Binary alloy on the close-packed bilayer, with V₁, V₁′, V₂ and V₃

The infinite close-packed bilayer consists of the integer points (x, y, z) with z = 0 or 1 and x − y ≡ z mod 3, with metric R² = x² + xy + y² + 2z². Each site has an occupation n = 0 or 1, and H = Σ V nᵢnⱼ, counting each pair once, with couplings labelled by symmetry class. A solute atom has n = 1, and a host atom n = 0.

class | R² | example | pairs per site
1 | 3 | (0,0,0) to (1,1,0), Δz = 0 | 3
1′ | 3 | (0,0,0) to (1,0,1), Δz = ±1 | 3/2
2 | 6 | (0,0,0) to (0,2,1) | 3/2
3 | 9 | (0,0,0) to (3,0,0), Δz = 0 | 3

Bound the least energy per site E₀ at each concentration θ from 0 to 1/3, for (V₁, V₁′, V₂, V₃) = (10, 4, 5, 10).

With spatial averages θ = ⟨n⟩ and P = ⟨nᵢnⱼ⟩, the energy per site is E = 3V₁P₁ + (3/2)V₁′P₁′ + (3/2)V₂P₂ + 3V₃P₃. An inequality that holds in every state of a small cluster can be averaged over all the cluster's symmetry images. That makes it a linear constraint on these moments in any configuration, periodic or not. Below, a, b, c, … are the values on a cluster's sites, in order, and brackets give the classes of their pairs. Coexisting domains of two structures attain the chord between their points (θ, E). Kanamori's method proves a chord to be E₀ by writing E minus the chord as a sum of nonnegative terms.

For (10, 4, 5, 10), E = 30P₁ + 6P₁′ + (15/2)P₂ + 30P₃. A search of periodic cells suggests these structures, with moments (θ, P₁, P₁′, P₂, P₃):
I: the pure host; (0, 0, 0, 0, 0); E = 0
II: solute atoms only where 4x − y ≡ 0, 7 mod 18 (12-site cell); (1/6, 0, 0, 0, 0); E = 0
III: solute atoms only at (0,0,0), (1,0,1), with periods (2,2,0), (−2,4,0) (8-site cell); (1/4, 0, 1/12, 0, 0); E = 1/2
IV: solute atoms only at (4,−2,0), (−1,−1,0), (0,0,0), (6,0,0), (2,2,0), (−2,4,0), (0,6,0), (3,−1,1), (1,0,1), (5,1,1), (−3,2,1), (4,3,1), (−1,4,1), (0,5,1), with periods (5,5,0), (−5,10,0) (50-site cell); (7/25, 1/25, 2/25, 0, 0); E = 42/25
V: solute atoms only where 4x − y ≡ 0, 1, 7, 12 mod 18 (12-site cell); (1/3, 1/18, 1/9, 0, 1/18); E = 4

Chord I–II is exact, as E = 30P₁ + 6P₁′ + (15/2)P₂ + 30P₃ ≥ 0.
On the regular octahedron a (0,0,0), b (1,1,0), c (−1,2,0), d (1,0,1), e (−1,1,1), f (0,2,1) [ab, ac, bc, de, df, ef in class 1; ad, ae, bd, bf, ce, cf in 1′; af, be, cd in 2], the integer N = a+b+c+d+e+f has ⟨N⟩ = 6θ and ⟨N²⟩ = 6θ + 12P₁ + 12P₁′ + 6P₂, so (N−1)(N−2) ≥ 0 gives L₁ = 1 − 6θ + 6P₁ + 6P₁′ + 3P₂ ≥ 0.
Chord II–III is exact, as E − (6θ − 1) = L₁ + 24P₁ + (9/2)P₂ + 30P₃ ≥ 0.
On the centred triangle a (0,0,0), b (3,0,0), c (1,1,0), d (0,3,0) [ac, bc, cd in 1; ab, ad, bd in 3], N = a+b+c+d has ⟨N⟩ = 4θ and ⟨N²⟩ = 4θ + 6P₁ + 6P₃, so (N−1)(N−2) ≥ 0 gives L₂ = 1 − 4θ + 3P₁ + 3P₃ ≥ 0.
On a (2,−1,0), b (0,0,0), c (3,0,0), d (1,1,0), e (−1,2,0), f (2,2,0), g (0,3,0), k (1,0,1), add these lines, whose means follow the arrows:
  −(a + b + c + e + f + g + k) − 2d → −9θ
  ad + bd + cd + de + df + dg + fg → 7P₁
  ak + bk + dk → 3P₁′
  ck + ek → 2P₂
  ae + af + bc + bg + cg + ef → 6P₃
Over 2⁸ states the least sum is −2, so L₃ = 2 − 9θ + 7P₁ + 3P₁′ + 2P₂ + 6P₃ ≥ 0.
Chord III–IV is exact, as E − ((118/3)θ − 28/3) = (16/3)L₂ + 2L₃ + (7/2)P₂ + 2P₃ ≥ 0.
On a (2,−1,0), b (0,0,0), c (3,0,0), d (1,1,0), e (−1,2,0), f (2,2,0), g (0,3,0), k (2,−2,1), l (0,−1,1), m (3,−1,1), o (1,0,1), p (−1,1,1), r (2,1,1), s (0,2,1), add:
  −2(f + g + k + l) − 3(c + e + m + p) − 4(a + b + r + s) − 8(d + o) → −52θ
  4(cd + de + mo + op) + 2(ad + bd + df + dg + ko + lo + or + os) → 32P₁
  4do + 2(ao + bo + dr + ds) + am + bp + cr + es → 16P₁′
  2(al + bk + co + dm + dp + eo + fs + gr) → 16P₂
  3(ae + af + bc + bg + cg + ef + kp + kr + lm + ls + ms + pr) → 36P₃
  2(as + br) − (ck + el + fm + gp) → 0, in a further class 3′, with R² = 9
Over 2¹⁴ states the least sum is −12, so L₄ = 3 − 13θ + 8P₁ + 4P₁′ + 4P₂ + 9P₃ ≥ 0.
On a (1,−2,0), b (2,−1,0), c (0,0,0), d (3,0,0), e (1,1,0), f (−1,2,0), g (2,2,0), k (0,3,0), l (2,−2,1), m (0,−1,1), o (3,−1,1), p (1,0,1), r (−1,1,1), s (2,1,1), t (0,2,1), u (1,3,1), add:
  −2(d + f + g + k + l + m + o + r) − 4(b + c + s + t) − 6(e + p) → −44θ
  2(be + ce + de + ef + eg + ek + lp + mp + op + pr + ps + pt) + ab + ac + su + tu → 28P₁
  2(bp + cp + ep + es + et) + bo + cr + do + ds + fr + ft → 16P₁′
  2(ap + bm + cl + eu + gt + ks) + bs + ct + dp + eo + er + fp → 18P₂
  2(bf + bg + cd + ck + dk + fg + lr + ls + mo + mt + ot + rs) → 24P₃
  2(bt + cs) − (ao + ar + du + fu) → 0, in class 3′
Over 2¹⁶ states the least sum is −10, so L₅ = 5 − 22θ + 14P₁ + 8P₁′ + 9P₂ + 12P₃ ≥ 0.
On a cluster of 18 sites, optimized weights (not listed), checked on all 2¹⁸ states, give L₆ = 31 − 132θ + 65P₁ + 52P₁′ + 54P₂ + 72P₃ ≥ 0.
Chord IV–V is not proved: E − ((87/2)θ − 1433/136) = (449/68)L₂ + (31/68)L₄ + (45/136)L₅ + (1/34)L₆ + (151/136)P₂ ≥ 0 falls 5/136 short, at moments (11/34, 5/68, 27/272, 0, 5/204) for which no structure was found.

The formation energies E − (147/2)θ are −49/4 (II), −143/8 (III), −189/10 (IV) and −41/2 (V). A linear program at fixed θ also bounds E₀, starting from the range that the one-site moment leaves each term alone (Fréchet's inequalities). The table gives its bound at the θ of II, III, IV and V as larger clusters are admitted, and the worst gap there, relative to the 25/6 by which V beats a random arrangement with the same θ, which has E = 49/6.

θ | 1/6 | 1/4 | 7/25 | 1/3 | gap
each term alone (Fréchet) | 0 | 0 | 0 | 0 | 96%
plus L on ≤ 4 sites | 0 | 0 | 6/5 | 10/3 | 16%
plus L on ≤ 6 sites | 0 | 1/2 | 41/25 | 11/3 | 8.0%
plus L on ≤ 8 sites | 0 | 1/2 | 42/25 | 34/9 | 5.3%
plus L on ≤ 14 sites | 0 | 1/2 | 42/25 | 59/15 | 1.6%
plus L on ≤ 16 sites | 0 | 1/2 | 42/25 | 95/24 | 1.0%
plus L on ≤ 18 sites | 0 | 1/2 | 42/25 | 953/240 | 0.70%

The searches whose results were kept took 2 s.